Bosons with three-body repulsion on the checkerboard lattice at fixed chemical potential: moment bootstrap

Each site of the infinite checkerboard lattice (a square lattice with both diagonals in every second square) holds any number of bosons, n = b†b. A site has 4 square bonds and 2 diagonal bonds.
H = −Σ_square (b_i†b_j + h.c.) − ½ Σ_diagonal (b_i†b_j + h.c.) + 15 Σ n_i(n_i − 1) + 5 Σ n_i(n_i − 1)(n_i − 2) − Σ n_i.
Bound e, the lowest energy per site over all particle numbers.

Bounds and proved ranges are rounded outwards (lower ends down, upper ends up). Gaps come from the rounded bounds.

For a first lower bound, dropping (b_i − b_j)†(b_i − b_j) ≥ 0 from every bond leaves 15n(n − 1) + 5n(n − 1)(n − 2) − 6n on each site. For n = 0, 1, 2, … this convex function starts 0, −6, 18, 102, so e ≥ −6.

Trial states give the upper bounds −2.085 from a mean-field product with ⟨n⟩ = 0.64 and |⟨b⟩| = 0.60; −2.138 from a product of clusters of 4 sites.

The bootstrap works with the moments of a large periodic lattice's ground state, which stays a ground state when averaged over the space group, complex conjugation and the global phase. Let 1 be a neighbour of site 0 across a square bond and 2 be a neighbour across a diagonal bond, and average over the choices. Then
e = −⟨n⟩ + 15⟨b†²b²⟩ + 5⟨b†³b³⟩ − 4⟨b₀†b₁⟩ − ⟨b₀†b₂⟩.
Minimizing this under constraints that the ground state obeys gives a lower bound. For any operators O, the matrix ⟨O†O′⟩ is positive (positivity), and ⟨[H, O]⟩ = 0 (stationarity). As no O can lower the energy, the matrix G(O, O′) = ½⟨O†[H, O′] + O′†[H, O]⟩ is positive too (stability). For example,
G(b, b) = ⟨n⟩ − 30⟨b†²b²⟩ − 15⟨b†³b³⟩ + 4⟨b₀†b₁⟩ + ⟨b₀†b₂⟩
G(b†, b†) = −1 + 59⟨n⟩ + 75⟨b†²b²⟩ + 15⟨b†³b³⟩ − 4⟨b₀†b₁⟩ − ⟨b₀†b₂⟩
G(n, n) = 4⟨b₀†b₁⟩ + ⟨b₀†b₂⟩
G(b², b²) = −28⟨b†²b²⟩ − 90⟨b†³b³⟩ − 30⟨b†⁴b⁴⟩ + 8⟨b₀†²b₀b₁⟩ + 2⟨b₀†²b₀b₂⟩
G(b†b², b†b²) = −29⟨b†²b²⟩ − 149⟨b†³b³⟩ − 105⟨b†⁴b⁴⟩ − 15⟨b†⁵b⁵⟩ + 8⟨b₀†²b₀b₁⟩ + 2⟨b₀†²b₀b₂⟩ + 4⟨b₀†³b₀²b₁⟩ + ⟨b₀†³b₀²b₂⟩
G(b†², b†²) = 56 + 652⟨n⟩ + 928⟨b†²b²⟩ + 330⟨b†³b³⟩ + 30⟨b†⁴b⁴⟩ − 16⟨b₀†b₁⟩ − 4⟨b₀†b₂⟩ − 8⟨b₀†²b₀b₁⟩ − 2⟨b₀†²b₀b₂⟩
G(b, b†b²) = −29⟨b†²b²⟩ − 60⟨b†³b³⟩ − 15⟨b†⁴b⁴⟩ + 4⟨b₀†²b₀b₁⟩ + ⟨b₀†²b₀b₂⟩

The first rung is positivity for the operators 1, b₀², b₀³, and b, b† and n on site 0 and its 6 neighbours. Later rungs add stationarity and stability, which grow with the moments in use, and these groups of operators with their adjoints (not counting any that the first rung has):
hops (12 operators): b_i†b_j, n_j on bonds at site 0
far (32 operators): b within two steps
cubics (62 operators): b_i, n_i b_i, n_i b_j, b_i†b_j² on the hops' bonds
pairs (25 operators): b_i², b_i b_j there
quartics (37 operators): b_i†²b_i², b_i†²b_i b_j, n_i n_j there
integers: ⟨O†(n₀ − m)(n₀ − m − 1)O′⟩ is positive, for m = 0…3 and O of degree 2 or less
Each dual certificate is checked in interval arithmetic. Its residual is controlled by a priori bounds ⟨b†ᵏbᵏ⟩ ≤ 1.2, 0.25, 0.098, 0.040, … for k = 1, 2, …, which follow from G(bᵏ, bᵏ) ≥ 0.

Each row keeps the earlier constraints. Where there was a choice, the first column shows the gap that each candidate would leave, and the best was taken. Gaps to −2.138 are relative to the size of the best trial state's hopping energy, which is 1.83.
gap if added | added | moments | largest matrix | e ≥ | gap | seconds (other candidates excluded)
– | first rung | 15 | 8 | −6.001 | 211% | 0.02
– | stationarity and stability | 35 | 8 | −6.001 | 211% | 0.03
hops 85%, far 211%, cubics 20%, pairs 211%, quartics 211%, integers 210%* | cubics | 147 | 38 | −2.506 | 20% | 0.1
hops 19%, far 19%, pairs 17%, quartics 19%, integers 16% | integers | 158 | 38 | −2.438 | 16% | 0.2
hops 16%, far 14%, pairs 16%, quartics 16% | far | 264 | 54 | −2.400 | 14% | 0.4
hops 14%, pairs 14%, quartics 14% | quartics | 349 | 54 | −2.396 | 14% | 0.4
hops 12%, pairs 14% | hops | 574 | 57 | −2.357 | 12% | 0.9
– | pairs | 635 | 57 | −2.351 | 12% | 2
The last rung has 30 stationarity equations. Its gap is 15% without stability, 14% without cubics, 14% without quartics, 14% without hops, 13% without far and still 12% without any one of integers, pairs or stationarity. An asterisk means that the solver stalled short of the optimum, and the entry is the best that was certified with those constraints or some of them.

Some optimal moments of the first and last rungs follow. They are uncertified, and quantities at an optimum use their unrounded values. Extremizing a moment on the last rung, with the energy held below the best trial state's, proves a range for it. A dash marks a first-rung moment that isn't in e.
moment | first rung | last rung | proved range
⟨n⟩ | 1.00 | 0.67 | 0.48 to 0.84
⟨b†²b²⟩ | 0.000 | 0.024 | 0.010 to 0.039
⟨b₀†b₁⟩ | 1.00 | 0.41 | 0.32 to 0.43
⟨b₀†b₂⟩ | 1.00 | 0.38 | 0.24 to 0.46
⟨n₀n₁⟩ | – | 0.41 | 0.17 to 0.67
⟨b†³b³⟩ | 0.0000 | 0.0007 | −0.0001 to 0.0021
The density is strictly between 0 and 1, which excludes a Mott insulator of integer filling. In all, −2.351 ≤ e ≤ −2.138. Fitted to the last rung's moments, the operator A ≈ b₀ + 2.19n₀b₀ − 0.33 Σ_square b_j − 0.14 Σ_diagonal b_j + 0.13n₀ Σ_square b_j + 0.14n₀ Σ_diagonal b_j − 0.38 Σ_square n_j b_j − 0.029 Σ_diagonal n_j b_j has ⟨A†A⟩ = 0.0019 before rounding, against 0.67 for its first term alone, so its square is a nearly tight constraint.

With stationarity, stability, cubics, integers and far added, at other chemical potentials:
coefficient of Σ n | e ≥ | trial state's e | ⟨n⟩
−17/2 | −9.02 | −8.78 | 0.90 to 1.04
−16 | −16.67 | −16.28 | 0.97 to 1.19